Enclosing the natural occupation numbers of cytosine

Cytosine, C₄H₅N₃O, is the planar ring NH–C(O)–N–C(NH₂)–CH–CH, numbered 1 to 6 in that order, with O7 on C2 and N8 on C4. The ring atoms lie on a circle in the yz plane, with z pointing from its centre to N1 and numbers increasing from +z towards +y, and outside bonds are radial (120° angles within substituents). It has N1–C2 = 1.41, C2–N3 = 1.39, N3–C4 = 1.32, C4–C5 = 1.44, C5–C6 = 1.36, C6–N1 = 1.36, C2–O7 = 1.22, C4–N8 = 1.35, N–H = 1.01 and C–H = 1.09 Å. Ĥ is the Coulomb Hamiltonian of 10 π electrons (48 more are frozen) in 8 orbitals: π₁² π₂² π₃² π₄² π₅² of Hartree–Fock (RHF) in cc-pVDZ, and the 3 virtual π combinations closest to the STO-3G space. Its rounded integrals define a finite-basis problem, not the continuum one. Energies are in mEh, with totals counted from E(RHF) = −392.645 Eh. The Fock levels are π₁ −616 (28% on N1), π₂ −534 (43% on N8), π₃ −479 (36% on O7), π₄ −377 (41% on N8), π₅ −331 (30% on C5), π₆ 193 (37% on C6), π₇ 269 (38% on C2) and π₈ 427 (23% on C4). Percentages are uncertified weights of orbitals on atoms and, below, of vectors in excitations i → a of the RHF determinant (only the largest are listed).

ψ is the lowest of 1176 ¹A′ states (in Cs), and n₁ ≥ … ≥ n₈ are the eigenvalues of its spin-summed one-electron density matrix. Given sharp floors L under its energy and β under the next level, bound them from the energies E and occupations of trial states φ: the normalized Møller–Plesset wavefunctions through a given order. Bounds are rounded outwards. Widths are taken from the printed bounds; other table entries, intermediate steps and diagnostics use unrounded values.

As an exception, sums of occupations come from their rounded bounds. The margin (±) from Weyl's inequality is rounded up.

The second ¹A′ level (74% π₅ → π₆), rounded down, is β = 205. A verified Cholesky factorization of Ĥ − β plus a rank-one term proves that only ψ lies below it (this step needs the whole matrix, and is not timed below). A converged Temple bound gives L ≈ −60.6711. By Eckart, the angle between φ and ψ has sin²θ ≤ (E − L)/(β − L). Half of any orbital's occupation is a probability, sin²α, and no measurement separates two states by more than their angle, so α moves by at most θ. By min–max this holds for each n_k.

Order 2 lies 2.8218 above L, so θ ≤ arcsin √(2.8218/265.671) ≈ 0.1033. Its n₆ = 0.0407 has α = 0.1432, so ψ's lies between 2 sin²(0.1432 − θ) and 2 sin²(0.1432 + θ), in [0.003, 0.120]. Its n₅ = 1.9655 has α = 1.4391, so ψ's lies between 2 sin²(1.4391 − θ) and 2 sin²(1.4391 + θ), in [1.891, 1.999]. Weyl's inequality with the trace distance gives only n₆ = 0.0407 ± 0.207, which does not even prove it positive. The last column divides by the uncertified true n₆ = 0.0618.
φ | dimension | ms to find φ | E − L | θ ≤ | true θ (uncertified) | n₅ of φ | of ψ | n₆ of φ | of ψ | width/n₆
RHF | 1 | <0.1 | 60.7 | 0.499 | 0.27 | 2 | [1.543, 2] | 0 | [0, 0.457] | 7.4
order 1 | 136 | 2 | 10.8 | 0.203 | 0.13 | 1.9813 | [1.825, 2] | 0.0225 | [0, 0.185] | 3.0
order 2 | 901 | 4 | 2.82 | 0.104 | 0.073 | 1.9655 | [1.891, 1.999] | 0.0407 | [0.003, 0.120] | 1.9
order 3 | 1176 | 6 | 0.815 | 0.0555 | 0.040 | 1.9566 | [1.918, 1.983] | 0.0509 | [0.021, 0.092] | 1.1
order 4 | 1176 | 8 | 0.246 | 0.0305 | 0.022 | 1.9518 | [1.931, 1.969] | 0.0562 | [0.037, 0.079] | 0.68
order 6 | 1176 | 11 | 0.0230 | 0.00932 | 0.0065 | 1.9478 | [1.941, 1.954] | 0.0604 | [0.054, 0.067] | 0.21
order 8 | 1176 | 14 | 0.00203 | 0.00277 | 0.0019 | 1.9467 | [1.9449, 1.9485] | 0.0615 | [0.0595, 0.0634] | 0.063

With order 8's θ ≤ 0.00277:
occupation | φ's natural orbital | in φ | α | in ψ
n₁ | 54% π₂ | 1.9952 | 1.5218 | [1.9946, 1.9958]
n₂ | 58% π₁ | 1.9904 | 1.5015 | [1.9896, 1.9912]
n₃ | 59% π₃ | 1.9687 | 1.4453 | [1.9673, 1.9701]
n₄ | 53% π₄ | 1.9631 | 1.4346 | [1.9616, 1.9647]
n₅ | 78% π₅ | 1.9467 | 1.4068 | [1.9449, 1.9485]
n₆ | 66% π₆ | 0.0615 | 0.1762 | [0.0595, 0.0634]
n₇ | 63% π₇ | 0.0428 | 0.1468 | [0.0411, 0.0444]
n₈ | 95% π₈ | 0.0316 | 0.1261 | [0.0302, 0.0331]

The weak occupations, from n₆ on, add up to [0.130, 0.141], while 10 less the others gives [0.129, 0.142]. Between 0.02 and 1.98, a common rule for choosing active orbitals, lie n₃ to n₈, and provably no others. Lowering L by 0.1 would widen n₆ to [0.048, 0.076], by 1 to [0.026, 0.111] and by 10 to [0, 0.259].